Bounds from closed walks for the Hubbard model on the decorated triangular lattice at n = 1

Spin-½ electrons move on an infinite two-dimensional lattice with sites A, B, C and D in each cell. Each cell's bonds, with the far end's cell offset in brackets, are A–B, A–C, A–D, B–A(1,0), C–A(0,1), D–A(1,1). Coordination numbers are 6 for A, and 2 for B, C and D.

  H = −Σ_bonds t T_ij + Σ_sites U d_i,

with T_ij = Σ_σ (c†_iσ c_jσ + h.c.), n_i = n_i↑ + n_i↓ and d_i = n_i↑ n_i↓. Here t = 1 and U = 5. There is n = 1 electron per site, and e is the ground-state energy per site. What do closed walks prove about e and ⟨d⟩?

Bounds are rounded outwards (lower ones down, upper ones up). Gaps come from the printed bounds, as does the percentage after “at least”, which is rounded down.

The Langer–Mattis bound. The lattice is bipartite, with A on one side and B, C and D on the other, so averaging over particle–hole conjugation makes every ⟨n_iσ⟩ = ½. Then b_iσ = (2n_i,−σ − 1)c_iσ has {b, b†} = 1 and ⟨{c, b†}⟩ = 0, so c and b obey Pauli's principle as two orbitals would. Since d = (c†b + b†c)/4 + n_σ/2, H is quadratic in them apart from U/4 per site, and a level ε of the hopping matrix gives the block [[ε, 0.625], [0.625, 0]] for each spin. Filling the negative levels gives
  e ≥ 1.25 − avg √(ε² + 1.5625),
where avg is the mean over that matrix's spectrum. The Fermi sea in a staggered magnetic field ±Δ has ⟨d_i⟩ = ¼ − m_i², m_i being its staggered shift of ⟨n_i↑⟩. With |U|m² ≥ 2Δm − Δ²/|U|,
  e ≤ 1.25 + Δ²/5 − avg √(ε² + Δ²).

At wave vector k the levels solve ε⁴ − (6 + 2 cos k₁ + 2 cos k₂ + 2 cos(k₁ + k₂))ε² = 0. Let w count the walks of j steps to each site. Then Σw², averaged over the start, is M_2j = avg ε^2j.
  From A, by j:
    1: 1 on D(−1,−1), B(−1,0), C(0,−1), B, C, D. Σw² = 6.
    2: 6 on A; 1 on A(−1,−1), A(−1,0), A(0,−1), A(0,1), A(1,0), A(1,1). Σw² = 42.
    3: 7 on 6 sites; 2 on 6 sites; 1 on 18 sites. Σw² = 336.
    4: 42 on A; 14 on A(−1,−1), A(−1,0), A(0,−1), A(0,1), A(1,0), A(1,1); 2 on A(−2,−1), A(−1,−2), A(−1,1), A(1,−1), A(1,2), A(2,1); 1 on A(−2,−2), A(−2,0), A(0,−2), A(0,2), A(2,0), A(2,2). Σw² = 2970.
    5: 56 on 6 sites; 28 on 6 sites; 16 on 12 sites; 15 on 6 sites; 3 on 12 sites; 2 on 12 sites; 1 on 18 sites. Σw² = 28116.
    6: 336 on A; 159 on 6 sites; 42 on 6 sites; 24 on 6 sites; 3 on 12 sites; 1 on 6 sites. Σw² = 278736.
  From B (and likewise C and D), by j:
    1: 1 on A, A(1,0). Σw² = 2.
    2: 2 on B; 1 on D(−1,−1), B(−1,0), C(0,−1), D(0,−1), C, D, C(1,−1), B(1,0), C(1,0), D(1,0). Σw² = 14.
    3: 7 on A, A(1,0); 2 on A(0,−1), A(1,1); 1 on A(−1,−1), A(−1,0), A(0,1), A(1,−1), A(2,0), A(2,1). Σw² = 112.
    4: 14 on B; 9 on 4 sites; 8 on 6 sites; 3 on 4 sites; 2 on 8 sites; 1 on 18 sites. Σw² = 990.
    5: 56 on A, A(1,0); 28 on A(0,−1), A(1,1); 16 on 4 sites; 15 on A(−1,0), A(2,0); 3 on 4 sites; 2 on 4 sites; 1 on 6 sites. Σw² = 9372.
    6: 112 on B; 84 on 4 sites; 72 on 4 sites; 71 on B(−1,0), B(1,0); 44 on 4 sites; 31 on 8 sites; 19 on 4 sites; 18 on 4 sites; 17 on 8 sites; 16 on B(−2,0), B(2,0); 6 on B(−1,−2), B(1,2); 4 on 4 sites; 3 on 16 sites; 2 on 8 sites; 1 on 18 sites. Σw² = 92912.
So M_2 = (6 + 3 × 2)/4 = 3, M_4 = (42 + 3 × 14)/4 = 21, M_6 = (336 + 3 × 112)/4 = 168, M_8 = (2970 + 3 × 990)/4 = 1485, M_10 = 14058 and M_12 = 139368.

In x = ε², the square root has negative even derivatives and positive odd ones. So Gauss's quadrature overestimates its mean, and Radau's, with an extra node at x = 0, underestimates it.
  One Gauss node, at M_2: e ≥ 1.25 − √(3 + 1.5625) ≥ −0.8861.
  One Radau node, at M_4/M_2 = 7 with weight M_2²/M_4 = 3/7, and Δ = 2.1: 1.25 + 0.882 − (4/7) × 2.1 − (3/7)√(7 + 4.41) gives e ≤ −0.5156.
More nodes are zeros of the orthogonal polynomials P_(j+1) = εP_j − a_j P_(j−1), with a_j = 3, 4, 1.75, 167/28, 964/1169, 274568/40247. Each sum is of weight × square root, and its bound is certified from unrounded values.
  Gauss, to M_6: 4x² − 35x + 21 = 0 at 0.64799 and 8.10201; 0.68446 × 1.48677 + 0.31554 × 3.10878 ≈ 1.99858, so e ≥ −0.7486.
  Radau, to M_8, Δ = 2.1: 7x² − 103x + 329 = 0 at 4.68740 and 10.02689; 0.50760 × 2.10000 + 0.36282 × 3.01619 + 0.12958 × 3.79959 ≈ 2.65264, so e ≤ −0.5206.
  Gauss, to M_10: 167x³ − 2595x² + 9054x − 723 = 0 at 0.08176, 5.12490 and 10.33227; 0.53352 × 1.28229 + 0.35784 × 2.58600 + 0.10864 × 3.44888 ≈ 1.98419, so e ≥ −0.7342.
  Radau, to M_12, Δ = 2.1: 241x³ − 5389x² + 37258x − 78317 = 0 at 4.01497, 7.38264 and 10.96338; 0.50084 × 2.10000 + 0.27195 × 2.90258 + 0.16279 × 3.43404 + 0.06442 × 3.92089 ≈ 2.65273, so e ≤ −0.5207.
Walks of 16, 24 or 32 steps give −0.7333 ≤ e ≤ −0.5207, in <0.1 s. By Radau's rule the lower formula is at most −0.7332.

Anderson's bound instead spreads one cell of H − μN over equivalent terms of an operator h on the sites A00 B00 D00 A10 C10 A11, numbered from 1, and takes its lowest level over all particle numbers. Sites are named by position, so B10 is site B of cell (1,0). The best weights, at μ = 2.5, round to
  h = −6(T_12 + T_13 + T_24 + T_36 + T_45 + T_56)/6 + 5(d_1 + d_4 + d_6)/3 + 15(d_2 + d_3 + d_5)/3 − 2.5(n_1 + n_4 + n_6)/3 − 7.5(n_2 + n_3 + n_5)/3.
With 0, 1, 2, … electrons the lowest levels are about 0.00, −3.83, −7.36, −10.02, −11.94, −13.18, −14.218, −13.18, −11.94, −10.02, −7.36, −3.83, 0.00. The proved minimum gives e ≥ [−14.2178 + 2.5 × 4]/4 ≥ −1.0545.
Below, U varies, and the best bounds' gap is relative to |upper bound|.
U | Langer–Mattis | cluster | upper bound | gap
1.25 | −1.0553 | −1.7069 | −0.9787 | 7.8%
2.5 | −0.9300 | −1.4524 | −0.7874 | 18%
5 | −0.7333 | −1.0545 | −0.5207 | 41%
10 | −0.4918 | −0.6144 | −0.2885 | 70%
20 | −0.2818 | −0.3185 | −0.1484 | 90%
The cluster is better in no row. At large U the two formulas tend to −6/|U| and −3/|U|.

At U = 5, a Hartree–Fock state (local spins up to 0.44, a net spin of 0.25 per site) improves the upper bound to −0.5342, so at least 6% of the gap between the two 32-step bounds lies on the upper side. Thus −0.7333 ≤ e ≤ −0.5342. The lower bound comes from walks of 32 steps, by a separate certificate that is not shown. Since e is concave in U with slope ⟨d⟩, the chord to U = 20 gives ⟨d⟩ ≥ (−0.2818 + 0.5342)/15 ≥ 0.016, and that to U = 0 gives ⟨d⟩ ≤ (−0.5342 + 1.2017)/5 ≤ 0.134. The bound −1.2017 at U = 0 is from the same Gauss rule. Uncertified, the lower formula's slope is 0.066, and the best trial state has 0.083.